Local-energy lower bounds in the S sector of a bulk trion X⁻ with masses 1.5 : 1 : 3

Particles 1 and 2 are electrons from different bands, with masses 1.5 and 1, and 3 is a hole of mass 3. They move in a continuous medium with parabolic bands and 1/r potentials. With ħ = e²/ε = 1,
H = p₁²/3 + p₂²/2 + p₃²/6 − 1/r₁ − 1/r₂ + 1/r₁₂,
where r₁ and r₂ are measured from particle 3 and p₃ = −p₁ − p₂.
The S sector has L = 0 and even parity. Its continuum starts at E∞ = −0.5, the 1s energy of the exciton (1, 3), whose reduced mass is 1. Bound the bottom E₁ of its spectrum from below without knowing any higher level, with gaps relative to |E∞|.

Bounds are rounded outwards (lower ones down, upper ones up). Gaps come from the printed numbers, as does the final percentage, which is rounded up.

Barta's inequality. Take φ = exp(−S), which needn't be normalizable. Writing ψ = φf gives ⟨H⟩ = ∫ |φ|² Σᵢ|∇ᵢf|²/(2mᵢ) + ⟨Hφ/φ⟩, so E₁ is at least the infimum of the local energy Hφ/φ = V + Σᵢ(ΔᵢS − |∇ᵢS|²)/(2mᵢ). The poles of the potential V cancel if S's slope in each distance is exactly that pair's reduced mass times its attraction, here 1 × 1, 0.75 × 1 and −0.6 × 1. That gives S₀ = r₁ + 0.75r₂ − 0.6r₁₂ and, with θᵢ the angle at particle i,
Hφ/φ = −1.175 + 0.4 cos θ₁ + 0.45 cos θ₂ − 0.25 cos θ₃.
This is least on a straight line, since a stationary triangle would need all three cosines' coefficients to share a strict sign. With particle 1, 2 or 3 in the middle it is −1.375, −1.475 or −0.075, so E₁ ≥ −1.475. Dropping the repulsion and p₃² gives −1.25, which is better. From above, 126 Hylleraas terms reach only −0.499948, so the bound is E₁ ≤ E∞ ≤ −0.500000.

Cubic corrections. Take S = S₀ + P/(ℓ² + r₁² + r₂²) with ℓ = 3, where the cubic P leaves those slopes unchanged wherever two particles meet. Hφ/φ is concave in P, so the best P solves a convex problem. Its terms were dropped one at a time, always the one least missed on a sample of triangles. The table admits them in the reverse order, and gives the best bound so far:
term added | E₁ ≥ | gap/|E∞|
r₁₂² | −1.475 | 2.0
r₁(r₂² − r₁₂²) | −1.377 | 1.8
r₂(r₁² − r₁₂²) | −1.088 | 1.2
r₁³ | −1.075 | 1.2
r₂³ | −0.912 | 0.82
r₁₂³ | −0.884 | 0.77
[r₁r₂(r₁ + r₂ − r₁₂) + r₁₂(r₁² + r₂²)/2] | −0.764 | 0.53
r₂² | −0.751 | 0.50
r₁² | −0.724 | 0.45
r₁₂(r₁² − r₂²) | −0.724 | 0.45
With all the terms, ℓ = 0.5 gives −0.879, ℓ = 1 gives −0.817, ℓ = 6 gives −0.799 and ℓ = 10 gives −0.942.

Certificates. Clearing denominators turns Hφ/φ − E into a polynomial of degree 11, and its Bernstein coefficients are checked to be nonnegative on boxes of size and shape that cover all triangles, however large. With P's coefficients rounded, which can cost a little,
P = 1.3r₁₂² − 0.33r₁(r₂² − r₁₂²) − 0.24r₂(r₁² − r₁₂²) proves E₁ ≥ −1.1;
P = 1.3r₁₂² − 0.29r₁³ − 0.3r₂³ − 0.15r₁(r₂² − r₁₂²) − 0.17r₂(r₁² − r₁₂²) proves E₁ ≥ −0.918;
P = r₁² + 0.91r₂² + r₁₂² − 0.74r₁³ − 0.72r₂³ − 0.37r₁₂³ − 0.58r₁(r₂² − r₁₂²) − 0.59r₂(r₁² − r₁₂²) + 0.63[r₁r₂(r₁ + r₂ − r₁₂) + r₁₂(r₁² + r₂²)/2] proves E₁ ≥ −0.734. On a few triangles, the local energy of S₀ compares as follows with that for the last P, whose three parts use the unrounded slopes:
r₁, r₂, r₁₂ | Hφ/φ for S₀ | S's three slopes | V | terms linear in S | quadratic term | Hφ/φ
1, 2, 1 | −1.38 | 0.995, 0.474, −0.263 | −0.50 | 0.86 | −0.91 | −0.55
1, 5, 4 | −1.38 | 1.01, 0.0124, 0.0720 | −0.950 | 0.998 | −0.473 | −0.425
2, 1, 1 | −1.48 | 0.728, 0.736, −0.264 | −0.50 | 0.90 | −0.93 | −0.53
2, 3, 4 | −0.44 | 0.891, 0.337, 0.0361 | −0.583 | 0.345 | −0.474 | −0.712
2, 10, 10 | −0.72 | 1.08, −0.0418, 0.0227 | −0.50 | 0.51 | −0.58 | −0.57
3, 4, 5 | −0.58 | 0.745, 0.214, 0.0931 | −0.3833 | 0.1368 | −0.3592 | −0.6057
4, 5, 1 | −1.38 | 0.775, 0.266, −0.365 | 0.550 | −0.276 | −0.619 | −0.345
5, 2, 4 | −1.11 | 0.256, 0.714, 0.0767 | −0.45 | 0.49 | −0.41 | −0.37

What holds the cubic bound down at ℓ = 3. The dual optimum (uncertified) is a distribution over the triangles where Hφ/φ is least. Each row merges nearby triangles and shows the heaviest:
weight | r₁, r₂, r₁₂
53% | 2.07, 2.72, 4.10
16% | infinitely large, as 1.00 : 1.00 : ≈ 0 (flat)
12% | 0.940, 0.940, ≈ 0 (flat)
9% | ≈ 0, 2.29, 2.29 (flat)
5% | infinitely large, as 1.00 : ≈ 0 : 1.00 (flat)
4% | 2.12, ≈ 0, 2.12 (flat)
1% | all others

Higher degrees. Take S = S₀ + P/(ℓ² + r₁² + r₂²)ⁿ, with P of degree 2n + 1 and ℓ from a coarse scan:
n | coefficients | ℓ | E₁ ≥ | gap/|E∞| | seconds
1 | 10 | 3 | −0.724 | 0.45 | 0.5
2 | 40 | 3 | −0.5219 | 0.044 | 4
3 | 98 | 3 | −0.500789 | 0.0016 | 50
So −0.500789 ≤ E₁ ≤ −0.500000. That doesn't decide whether electron 2 binds, but any binding is under 0.16% of |E∞|.